Weighted clusters for the spin-1/2 XXZ model on the frustrated bilayer square lattice, J = (1, 1, 1), Δ = 1.5

Spins 1/2 sit on the infinite frustrated bilayer square lattice. Its 2D cell has two sites (A1, A2), and A1(1,0) is A1 shifted by (1,0) cells. Each cell's nine bonds form three symmetry classes:
class 1, J₁ = 1: A1–A1(1,0), A1–A1(0,1), A2–A2(1,0), A2–A2(0,1) (in a layer, making separate nets)
class 2, J₂ = 1: A1–A2 (rungs, making dimers)
class 3, J₃ = 1: A1–A2(1,0), A1–A2(−1,0), A1–A2(0,1), A1–A2(0,−1) (diagonals between the layers, making separate nets)
H = Σ J (SˣᵢSˣⱼ + SʸᵢSʸⱼ + Δ SᶻᵢSᶻⱼ) counts each bond once, with Δ = 1.5 and ħ = 1. Bound the ground-state energy per site, e.

Bounds are rounded outwards (lower ones down, upper ones up), and a tiny safety margin can shift even round values. Gaps and percentages come from the printed numbers.

Let t₁, t₂, t₃ be the means of ⟨SˣSˣ + SʸSʸ⟩ over each class and z₁, z₂, z₃ those of ⟨SᶻSᶻ⟩ over each class. Then e = 2t₁ + 0.5 t₂ + 2t₃ + 3z₁ + 0.75 z₂ + 3z₃. One bond splits by its total Sᶻ, with levels −0.875, 0.125, 0.375. Term by term, e ≥ −(9/2) × 0.875 = −3.9375.

Any state bounds e from above. These repeat a unit along the given cell vectors, perhaps with commuting or disjoint gates on top, so that interval arithmetic can evaluate them on the infinite lattice.
optimized unit | repeated by | e ≤
four unentangled spins | (1,1) (1,−1) | −1.3125 + 10⁻⁶
four spins with 18 commuting gates exp(−iθSᶻSᶻ), one a bond, in local axes | (1,1) (1,−1) | −1.4085
one 16-site cluster | (2,2) (2,−2) | −1.3765
one 16-site cluster joined by four 4-site gates | (2,2) (2,−2) | −1.4031

For Anderson's cluster bound, spread one cell's total couplings, 4 for t₁, 1 for t₂, 4 for t₃, 6 for z₁, 1.5 for z₂ and 6 for z₃, over the matching terms in a cluster, to make an operator W. Averaged over its symmetry copies, ⟨W⟩ = 2e in the ground state, so e ≥ λ/2 for its lowest eigenvalue λ. The weights can be tuned, and other terms added with weights that cancel over equivalent places, since neither changes that average. These are six of 50 clusters tried with tuned weights, each the best trade-off of bound and simplicity in its size range, except III, picked as a weaker contrast:
I, a triangle with two of its 13 neighbours: A1, A2, A2(1,0), A2(0,1), A2(0,−1)
II, a triangle with four of its 13 neighbours: A1, A2, A2(1,0), A2(0,1), A2(0,−1), A1(0,1), A1(0,−1)
III, a class-1 square with four of its 20 neighbours: A1, A1(1,0), A1(1,1), A1(0,1), A2, A2(1,0), A2(0,1), A2(1,1)
IV, A1 with eight of its nine neighbours: A1, A1(−1,0), A2, A2(−1,0), A1(1,0), A1(0,1), A1(0,−1), A2(0,1), A2(0,−1)
V, a class-2 bond with its eight neighbours: A1, A2, A1(1,0), A1(−1,0), A1(0,1), A1(0,−1), A2(1,0), A2(−1,0), A2(0,1), A2(0,−1)
VI, A1 with its nine neighbours and four further sites: A1, A2, A1(1,0), A1(−1,0), A1(0,1), A1(0,−1), A2(1,0), A2(−1,0), A2(0,1), A2(0,−1), A1(1,1), A1(1,−1), A1(−1,1), A1(−1,−1)

The table has certified lower bounds on e, with the number of free weights in brackets. The gap is from a row's best bound to the best trial state's energy, relative to that energy's magnitude, 1.4085.
cluster | sites | bonds by class | equal weights | tuned weights | added pair terms | added four-site terms | gap | seconds
I | 5 | 3+1+3 | −1.8253 | −1.8253 (4) | none free | −1.8253 (7) | 30% | 0.1
II | 7 | 5+3+5 | −1.5989 | −1.5585 (10) | −1.5585 (12) | −1.5581 (50) | 11% | 0.4
III | 8 | 8+4+8 | −1.6452 | none free | none free | none free | 17% | 0.5
IV | 9 | 7+4+7 | −1.5125 | −1.4668 (20) | −1.4663 (34) | not run | 4.1% | 0.5
V | 10 | 8+5+8 | −1.4862 | −1.4415 (2) | none free | −1.4415 (3) | 2.3% | 2
VI | 14 | 16+5+16 | −1.5145 | −1.4398 (10) | −1.4338 (20) | not run | 1.8% | 10
On VI, tuned weights close 70% of the gap from −1.5145 and added pair terms 5.7%. The 7 sites of II beat the 8 of III by 0.0871.

Number the sites of V from 1 to 10. Each row's terms share its weight evenly.
for | terms | equal weight | mean in a ground state of that W | tuned weight
t₁ | 1–3, 1–4, 1–5, 1–6, 2–7, 2–8, 2–9, 2–10 | 4 | −0.087 | 4
t₂ | 1–2 | 0.2 | 0.053 | 1.74
t₂ | 3–7, 4–8, 5–9, 6–10 | 0.8 | 0.015 | −0.74
t₃ | 1–7, 1–8, 1–9, 1–10, 2–3, 2–4, 2–5, 2–6 | 4 | −0.087 | 4
z₁ | 1–3, 1–4, 1–5, 1–6, 2–7, 2–8, 2–9, 2–10 | 6 | −0.220 | 6
z₂ | 1–2 | 0.3 | 0.197 | −1.24
z₂ | 3–7, 4–8, 5–9, 6–10 | 1.2 | 0.235 | 2.74
z₃ | 1–7, 1–8, 1–9, 1–10, 2–3, 2–4, 2–5, 2–6 | 6 | −0.220 | 6
Equal weights let z₂ be 0.197 on 1–2 but 0.235 on the equivalent 3–7. Tuning gives these two terms the weights −1.2 and 0.69, and both means become 0.210 in a mixture of the tuned W's lowest states. For total Sᶻ = 1, 2, 3, 4, 5, W's lowest levels are −2.8585, −2.8574, −2.8831, 0.1250, 3.3750, and no other sector goes below the least of them. With these rounded weights, interval Cholesky factorization proves W ≥ −2.8831, so e ≥ −1.4416. The table's −1.4415 comes from a separate certificate, with the weights tuned to seven decimals.

The best lower bound is the table's entry for VI with added pair terms, whose certificate isn't printed. So −1.4338 ≤ e ≤ −1.4085, which is 0.0960 to 0.1213 below the unentangled state's −1.3125. Diagonalizing 16 sites with periods (2,2) (2,−2) gives an uncertified −1.4322.
uncertified mean | optimum of cluster VI | best trial state | difference × coefficient in e
t₁ | −0.0765 | −0.0462 | 0.0606
t₂ | 0.0372 | 0.0171 | −0.0101
t₃ | −0.0765 | −0.0462 | 0.0606
z₁ | −0.2177 | −0.2345 | −0.0504
z₂ | 0.2128 | 0.2329 | 0.0151
z₃ | −0.2177 | −0.2345 | −0.0504
The last column adds up to 0.0254, which differs from cluster VI's gap of 0.0253 owing to rounding.

Retuning cluster V, without added terms, at other values of Δ gives these bounds, beside some of its uncertified means:
Δ | e ≥ | z₁ | z₂ | z₃
0 | −0.9879 | −0.03 | 0.004 | −0.03
0.5 | −1.0504 | −0.03 | 0.004 | −0.03
1 | −1.1251 | −0.10 | 0.08 | −0.10
2 | −1.8393 | −0.23 | 0.23 | −0.23
2.5 | −2.2565 | −0.24 | 0.24 | −0.24
3.5 | −3.1104 | −0.25 | 0.25 | −0.25
Used as a trial state at another Δ, the original ground state has energy e + (2z₁ + 0.5 z₂ + 2z₃)(Δ − 1.5), which can't be below that row's bound. Since e ≤ −1.4085, Δ = 2.5 gives 2z₁ + 0.5 z₂ + 2z₃ ≥ (−2.2565 + 1.4085)/1 ≥ −0.848 and Δ = 1 gives 2z₁ + 0.5 z₂ + 2z₃ ≤ (−1.1251 + 1.4085)/(−0.5) ≤ −0.566.